A screened interlayer exciton in a magnetic field

For layers 3 apart with screening length r₀ = 10, the attraction is modelled as v = ∫₀^∞ e^(−t) dt/√(r² + 9 + 100t²). In excitonic units the relative motion in the continuum plane has H = −½∇² + V, with V = −v + 0.00125r² for equal masses and zero pseudomomentum in a field B = 0.1. Enclose E, the third level with angular momentum m = 0.

Bounds are rounded outwards (lower ones down, upper ones up), and coefficients so as to lower each tangent and raise the parabola. Gaps and percentages come from the printed numbers.

Near 0, v ≈ 0.1565, and far out v ≈ 1/r − 104.5/r³. Since V ≥ −1/r, the Coulomb level with two nodes, n = 5/2, gives E ≥ −1²/(2·2.5²) = −2/25. V is convex in 1/r, so it lies above its tangent at r = 6.4, 0.1089 − 0.9815/r. Hence E ≥ 0.1089 − 0.9815²/(2·2.5²) ≥ 0.0318. V is concave in r², so it lies below the parabola −0.1002 + 0.001522r² that touches at r = 9.5. Its frequency is ω = √0.003044, so E ≤ −0.1002 + 5ω ≤ 0.1757.

Some values, each from the unrounded v:
r | r·v | V | tangent | parabola
0.3 | 0.0468 | −0.156 | −3.16 | −0.100
0.9 | 0.138 | −0.152 | −0.982 | −0.0990
2 | 0.285 | −0.137 | −0.382 | −0.0941
4 | 0.474 | −0.0984 | −0.136 | −0.0758
6 | 0.593 | −0.0539 | −0.0547 | −0.0454
9 | 0.705 | 0.0229 | −1.56e-4 | 0.0231
10 | 0.732 | 0.0518 | 0.0108 | 0.0520
20 | 0.873 | 0.456 | 0.0598 | 0.509
40 | 0.952 | 1.98 | 0.0844 | 2.34

Temple's E ≥ ⟨H⟩ − variance/(ρ − ⟨H⟩) needs a floor ρ under all but three levels of m = 0. The tangent at r = 7.8, with n = 7/2, gives 0.1933 − 1.583²/(2·3.5²) ≥ 0.091, which is below E. Counting nodes in a staircase below V gives ρ = 0.266.

Lehmann's and Ritz's bounds from (1 + αr)exp(−αr), with a geometric sequence of α chosen afresh in each row. The moments (uncertified) are Ritz's, and the variance is that of the mixture with the highest Temple bound. Gaps are relative to the last ⟨v⟩.
functions | first α | ratio | ⟨r⟩ | ⟨v⟩ | variance | lower | upper | gap/⟨v⟩ | seconds, given the α
3 | 0.39 | 1.2 | 7.35 | 0.102 | 0.0053 | 0.05 | 0.23 | 2.1 | 0.08
4 | 0.4 | 1.3 | 9.16 | 0.0872 | 0.0069 | 0.100 | 0.184 | 0.96 | 0.05
5 | 0.5 | 1.2 | 9.13 | 0.0859 | 0.0023 | 0.147 | 0.172 | 0.29 | 0.06
7 | 0.4 | 1.2 | 8.85 | 0.0866 | 7.0e-4 | 0.1596 | 0.1655 | 0.068 | 0.08
10 | 0.5 | 1.2 | 8.65 | 0.0873 | 1.5e-4 | 0.16258 | 0.16353 | 0.011 | 0.1
14 | 0.2 | 1.2 | 8.66 | 0.0872 | 2.3e-5 | 0.16327 | 0.16339 | 0.0014 | 0.1
19 | 0.1 | 1.2 | 8.66 | 0.0872 | 4.7e-6 | 0.163342 | 0.163376 | 3.9e-4 | 0.2

So 0.163342 ≤ E ≤ 0.163376. Half of the variance comes from r < 16 with three functions, and from r < 9.0 with 19. Relative to ⟨v⟩, the earlier lower bounds fall short of the best upper one by 279% (Coulomb) and 151% (tangent).

Some low levels:
m, level | tangent | parabola | lower | upper
0, 1 | −0.1089 | −0.0681 | −0.074139 | −0.074137
1, 1 | −0.0326 | 0.0008 | −0.004851 | −0.004840
0, 2 | −0.0326 | 0.0621 | 0.051677 | 0.051684
2, 1 | 0.0318 | 0.0621 | 0.057605 | 0.057609
1, 2 | 0.0318 | 0.1199 | 0.109698 | 0.109708
0, 3 | 0.0318 | 0.1757 | 0.163342 | 0.163376
So 2p lies at least 0.0565 below 2s.